Weighted clusters for the SU(3) Heisenberg model on the frustrated bilayer kagome lattice, J = (1, 1, 1)

SU(3) spins, each with three colours, sit on the infinite frustrated bilayer kagome lattice. Its 2D cell has six sites (A1 to A6), and A3(−1,1) is A3 shifted by (−1,1) cells. Each cell's 27 bonds form three symmetry classes:
class 1, J₁ = 1: A1–A3, A1–A3(−1,1), A1–A5, A1–A5(0,1), A2–A4, A2–A4(1,−1), A2–A6, A2–A6(1,0), A3–A5, A3–A5(1,0), A4–A6, A4–A6(0,1) (in a layer, making separate nets)
class 2, J₂ = 1: A1–A4, A2–A3, A5–A6 (rungs, making dimers)
class 3, J₃ = 1: A1–A2, A1–A2(−1,1), A1–A6, A1–A6(0,1), A2–A5, A2–A5(1,0), A3–A4, A3–A4(1,−1), A3–A6, A3–A6(1,0), A4–A5, A4–A5(0,1) (diagonals between the layers, making a connected net)
H = Σ J Pᵢⱼ counts each bond once. Pᵢⱼ swaps two sites' colours. Bound the ground-state energy per site, e.

Bounds are rounded outwards (lower ones down, upper ones up), and a tiny safety margin can shift even round values. Gaps and percentages come from the printed numbers.

Let p₁, p₂, p₃ be the means of ⟨P⟩ over each class. Then e = 2p₁ + 0.5 p₂ + 2p₃. The contents of Young diagrams with at most three rows show 4p₁ + p₂ + 4p₃ ≥ −2 on a nine-arm star. Multiplying by 0.5 gives e ≥ −1.0000.

Any state bounds e from above. These repeat a unit along the given cell vectors, perhaps with commuting or disjoint gates on top, so that interval arithmetic can evaluate them on the infinite lattice.
optimized unit | repeated by | e ≤
six unentangled spins | (1,0) (0,1) | 0.5 + 10⁻⁶
one 10-site and one 8-site cluster | (1,0) (1,−3) | 0.1098
one 6-site cluster joined by two 3-site gates | (1,0) (0,1) | −0.0676

For Anderson's cluster bound, spread one cell's total couplings, 12 for p₁, 3 for p₂ and 12 for p₃, over the matching terms in a cluster, to make an operator W. Averaged over its symmetry copies, ⟨W⟩ = 6e in the ground state, so e ≥ λ/6 for its lowest eigenvalue λ. The weights can be tuned, and other terms added with weights that cancel over equivalent places, since neither changes that average. These are five of 38 clusters tried with tuned weights, each the best trade-off of bound and simplicity in its size range, except III, picked as a weaker contrast:
I, a 5-site simplex: A1, A2, A4, A5, A6
II, A1 with six of its nine neighbours: A1, A3(−1,1), A5(0,1), A4, A2(−1,1), A6(0,1), A3
III, a tetrahedron with four of its ten neighbours: A1, A2, A3, A4, A5(1,0), A5(0,1), A6(1,0), A6(0,1)
IV, A1 with eight of its nine neighbours: A1, A3(−1,1), A5(0,1), A4, A2(−1,1), A6(0,1), A3, A5, A2
V, a class-2 bond with its eight neighbours: A1, A4, A2, A3, A5, A6, A5(0,1), A6(0,1), A2(−1,1), A3(−1,1)

The table has certified lower bounds on e, with the number of free weights in brackets. The gap is from a row's best bound to the best trial state's energy, relative to 1.5676, that state's depth below the infinite-temperature energy 1.5.
cluster | sites | bonds by class | equal weights | tuned weights | added pair terms | added three-site terms | gap | seconds
I | 5 | 4+2+4 | −1.5001 | −1.5001 (3) | none free | −1.5001 (6) | 91% | 0.1
II | 7 | 7+3+7 | −1.2143 | −1.0821 (14) | none free | −1.0821 (34) | 65% | 0.4
III | 8 | 6+4+6 | −1.6244 | −1.2374 (3) | none free | −1.1193 (7) | 67% | 0.7
IV | 9 | 10+4+10 | −0.9501 | −0.6762 (21) | −0.6761 (29) | −0.5706 (98) | 32% | 5
V | 10 | 12+5+12 | −0.8334 | −0.5527 (3) | none free | not run | 31% | 0.9
On V, tuned weights close 37% of the gap from −0.8334 and added pair terms none. The 7 sites of II beat the 8 of III by 0.0372.

Number the sites of V from 1 to 10. Each row's terms share its weight evenly.
for | terms | equal weight | mean in a ground state of that W | tuned weight
p₁ | 1–4, 1–5, 1–7, 1–10, 2–3, 2–6, 2–8, 2–9 | 8 | −0.250 | 11.368
p₁ | 3–6, 4–5, 7–10, 8–9 | 4 | −0.500 | 0.632
p₂ | 1–2 | 0.6 | 1.000 | 2.368
p₂ | 3–4, 5–6, 7–8, 9–10 | 2.4 | 1.000 | 0.632
p₃ | 1–3, 1–6, 1–8, 1–9, 2–4, 2–5, 2–7, 2–10 | 8 | −0.250 | 11.368
p₃ | 3–5, 4–6, 7–9, 8–10 | 4 | −0.500 | 0.632
Equal weights let p₃ be −0.500 on 3–5 but −0.250 on the equivalent 1–3. Tuning gives these two terms the weights 0.16 and 1.4, and both means become −0.237 in a mixture of the tuned W's lowest states. For the Young diagrams [4,4,2], [8,1,1], [5,3,2], [6,2,2], [7,2,1], W's lowest levels are −3.3160, −3.3140, −3.0000, −2.6840, −2.5250, and no other sector goes below the least of them. With these rounded weights, interval Cholesky factorization proves W ≥ −3.3161, so e ≥ −0.5527.

So −0.5527 ≤ e ≤ −0.0676, which is 0.5676 to 1.0527 below the unentangled state's 0.5.
uncertified mean | optimum of cluster V | best trial state | difference × coefficient in e
p₁ | −0.2368 | −0.0858 | 0.3020
p₂ | 0.7895 | 0.8405 | 0.0255
p₃ | −0.2368 | −0.1582 | 0.1572
The last column adds up to 0.4847, which differs from cluster V's gap of 0.4851 owing to rounding.

Retuning cluster IV, without added terms, at other values of J₂ gives these bounds, beside its uncertified means:
J₂ | e ≥ | p₁ | p₂ | p₃
0.25 | −1.0174 | −0.29 | 1.00 | −0.29
0.5 | −0.8924 | −0.29 | 1.00 | −0.29
0.75 | −0.7784 | −0.27 | 0.82 | −0.27
1.25 | −0.5741 | −0.27 | 0.82 | −0.27
1.5 | −0.4732 | −0.26 | 0.76 | −0.26
2 | −0.6076 | 0.07 | −0.90 | 0.07